Diffusion coefficient of an exclusion process whose hops depend on four neighbours

Each site of an infinite chain is empty (0) or holds a particle (1). Strings of adjacent sites change at these rates:
001000 ⇌ 000100: 3 both ways
001001 ⇌ 000101: 3 both ways
001010 ⇌ 000110: 2 both ways
001011 ⇌ 000111: 3 both ways
011000 ⇌ 010100: 2 both ways
011001 ⇌ 010101: 3 both ways
011010 ⇌ 010110: 1 both ways
011011 ⇌ 010111: 3 both ways
101000 ⇌ 100100: 3 both ways
101001 ⇌ 100101: 3 both ways
101010 ⇌ 100110: 3 both ways
101011 ⇌ 100111: 1 both ways
111000 ⇌ 110100: 3 both ways
111001 ⇌ 110101: 1 both ways
111010 ⇌ 110110: 3 both ways
111011 ⇌ 110111: 5 both ways
In equilibrium the sites are independent, and 0, 1 have probabilities 2/3, 1/3. Particles are conserved, so there is no gap: if nothing else is conserved, hydrodynamics predicts that a wave of small wave number k relaxes at the rate Dk². Bound the Green–Kubo coefficient D.

Bounds are rounded outwards (lower ones down, upper ones up). Percentages come from the printed bounds, and the one after “at least” is rounded down.

The density is 1/3, and the particle number's variance per site is χ = 2/9. By the Varadhan–Spohn formula, Dχ is the infimum of ΣPc(d + δG)². The sum is over the forward moves, of probability P, rate c and particle displacement d, and δG is the change in any weighted count G of local patterns. G = 0 gives Dχ ≤ (32/729)(3) + (16/729)(3) + (16/729)(2) + (8/729)(3) + (16/729)(2) + (8/729)(3) + (8/729) + (4/729)(3) + (16/729)(3) + (8/729)(3) + (8/729)(3) + (4/729) + (8/729)(3) + (4/729) + (4/729)(3) + (2/729)(5) = 142/243, so D ≤ 71/27.

Upper bounds. Let N count a pattern, with * for any site. Scaling one count optimally removes b²/A, where b = ΣPc·d·δG and A = ΣPc·δG². For G = N(1*111) − N(111*1), the flux Pc, in units of 1/59049, splits by (d, δG) as (1, −1): 2480, (1, 0): 28866, (1, 1): 2976, (1, 2): 184. The distinct gains from a pattern of up to 5 sites that contains no 0, alone or less its mirror image:
G | b | A | D ≤
N(1**11) | 16/2187 | 1304/6561 | 2.629
N(1*111) | 16/2187 | 0.06259 | 2.626
N(1**11) − N(11**1) | 32/2187 | 0.2357 | 2.626
N(1*111) − N(111*1) | 32/2187 | 688/6561 | 2.621
Together, N(1*111) − N(111*1) and N(1*11) − N(11*1) have A = [[2064,1568], [1568,4944]]/19683 and b = (32/2187, 0). The weights −A⁻¹b = (−0.184, 0.0583) remove b·A⁻¹b, and give D ≤ 2.618.

Lower bounds. Take other reversible rates a, of either sign, on the same moves, such that forward minus backward rates in a window equal h(window less its last site) − h(window less its first). Then ΣPa·δG = 0 for every G, and Cauchy–Schwarz gives Dχ ≥ (ΣPad)²/Σ(Pa²/c).
With each rule padded to 6 sites, take a = 12 for 001000→000100, 11 for 001001→000101, 8 for 001010→000110, 9 for 001011→000111, 8 for 011000→010100, 7 for 011001→010101, 6 for 011010→010110, 7 for 011011→010111, 11 for 101000→100100, 10 for 101001→100101, 7 for 101010→100110, 8 for 101011→100111, 9 for 111000→110100, 8 for 111001→110101, 7 for 111010→110110, 8 for 111011→110111. Then h = 12[**1**] − [**1*1] − 4[**11*] + 2[**111] + [*1**1] + 3[*1*1*] − 2[*1*11] − 4[*11**] + 2[*111*] + [1**1*] − [1*1**] − 2[11*1*] + 2[111**], where brackets test a pattern. So Dχ ≥ (56/27)²/(86504/10935), and D ≥ 2.447.

Optimizing over all patterns, or all such rates, within a window:
sites | independent choices of a | D ≥ | D ≤ | seconds
2 | – | – | 2.630 | <0.01
3 | – | – | 2.630 | <0.01
4 | – | – | 2.630 | <0.01
5 | – | – | 2.618 | 0.01
6 | 4 | 2.447 | 2.591 | 0.05
7 | – | – | 2.589 | 0.2
8 | 10 | 2.485 | 2.588 | 0.7
10 | 32 | 2.565 | – | 1

So 2.565 ≤ D ≤ 2.588, a width of 0.89% of the upper bound. The uncorrelated estimate G = 0 is too high by at least 1.6%. With the same rates at other densities (a on 8 sites, G on 7):
density | bound from G = 0 | D ≥ | D ≤
1/19 | 2.905 | 2.902 | 2.905
1/7 | 2.781 | 2.756 | 2.775
3/5 | 2.722 | 2.442 | 2.611
9/11 | 3.444 | 3.297 | 3.367